The transverse-field Ising model on an 8-site fragment of the triangular lattice, at Γ = 2

With Pauli matrices on 8 sites, H = C − Γ Σ Xᵢ and C = Σ J ZᵢZⱼ over 10 bonds:
J = 2 on 1–2, 3–5, 5–8, 6–7
J = 1 on 1–4, 2–4, 4–6, 4–7
J = −1 on 2–3, 7–8
Bound the lowest energy E₀.

Bounds are rounded outwards (lower ones down, upper ones up), and the values g(b) are rounded down before they are summed. Errors come from the printed bounds.

C is least, −10, in 4 configurations, such as {1,4,5,6} down, which frustrates 1–4, 4–6. So −10 − 8×2 = −26 ≤ E₀ ≤ −16, the energy with every X = 1. Give each site half of its bonds' energy, of size at most ½Σ|J|. Xᵢ anticommutes with that, so E₀ ≥ −4×√(2² + 1.5²) − 4×√(2² + 2²) ≥ −21.314.

No off-diagonal element is positive, so E₀ ≥ min Hψ/ψ over configurations, for any ψ > 0 (Barta). Take ψ = r^(C/2) with r = 0.809. If flipping site i raises C by 2bᵢ, then Hψ/ψ = Σ g(bᵢ) with g(b) = −b/2 − 2×0.809ᵇ, which is at least −2.857 at b = 4, −2.559 at 3, −2.309 at 2, −2.118 at 1, −2 at 0, −1.973 at −1, −2.056 at −2, −2.278 at −3, −2.67 at −4. The worst configuration at each value of C:
C | configurations | down spins of the worst | Hψ/ψ
−10 | 4 | {1,4,5,6} | 3g(4) + 2g(3) + 2g(1) + g(0) ≥ −19.925
−8 | 12 | {1,4,5} | 2g(4) + 2g(3) + g(2) + g(1) + g(0) + g(−1) ≥ −19.232
−6 | 22 | {4,5} | 2g(4) + 2g(3) + 2g(0) + 2g(−1) ≥ −18.778
−4 | 32 | {1,5} | g(4) + 3g(3) + g(2) + 2g(−2) + g(−3) ≥ −19.233
−2 | 38 | {1,2,4,5,6} | 2g(4) + g(3) + 2g(1) + g(−2) + g(−3) + g(−4) ≥ −19.513
0 | 48 | {1,2,4,5,7} | g(4) + g(3) + 2g(1) + g(0) + g(−2) + g(−3) + g(−4) ≥ −18.656
2 | 40 | {5} | g(4) + 2g(3) + 2g(−2) + 2g(−3) + g(−4) ≥ −19.313
4 | 16 | {1,2,7} | 2g(2) + g(1) + g(−1) + g(−2) + 2g(−3) + g(−4) ≥ −17.991
6 | 20 | {1,2,4,5,6,7} | g(4) + 2g(1) + 2g(−3) + 3g(−4) ≥ −19.659
8 | 20 | {3,5} | g(3) + g(0) + g(−2) + 3g(−3) + 2g(−4) ≥ −18.789
10 | 2 | {} | 2g(−1) + 2g(−2) + 2g(−3) + 2g(−4) ≥ −17.954
14 | 2 | {1,2,4,6,7} | 4g(−3) + 4g(−4) ≥ −19.792
So Barta's bound is E₀ ≥ −19.925.

The eigenvector certifies −18.46790 ≤ E₀ ≤ −18.46789. It has mean X ≈ 0.86, and weight ≈ 0.15 on the 4 minima of C. Optimized Barta and Rayleigh bounds, with sizes counted after symmetry, and errors from that upper end relative to the 2.46789 that it gains below −16:
  log ψ ∝ C (1 parameter): −19.905 (58%) and −18.386 (3.3%)
  a weight per bond (5 parameters): −19.496 (42%) and −18.407 (2.5%)
  + ZᵢZⱼ at distance 2 (12 parameters): −18.760 (12%) and −18.4616 (0.25%)
  + all ZᵢZⱼ (16 parameters): −18.586 (4.8%) and −18.46710 (0.032%)
  + any function of each bᵢ (19 parameters): −18.556 (3.6%) and −18.46723 (0.027%)
Minimizing ⟨H⟩ subject only to ⟨O†O⟩ ≥ 0 needs no enumeration. It gives −18.637 (6.9%; 53 moments) with O spanned by 1 and single Paulis, −18.637 (6.9%; 98 moments) with bond ZZ too and −18.4718 (0.16%; 518 moments, 0.3 s) with all bond strings.

The two simple lower bounds at other fields, each retuned, with wC shared out among the sites and the rest bounded by C's minimum:
Γ | w | anticommutation ≥ | r | Barta ≥ | E₀ ≤
0.25 | 0.15 | −11.41 | 0.5 | −10.61 | −10.34
1 | 0.6 | −15.63 | 0.704 | −13.85 | −12.57
3 | 1 | −27.84 | 0.8596 | −26.89 | −25.69
10 | 1 | −81.24 | 0.9522 | −80.99 | −80.53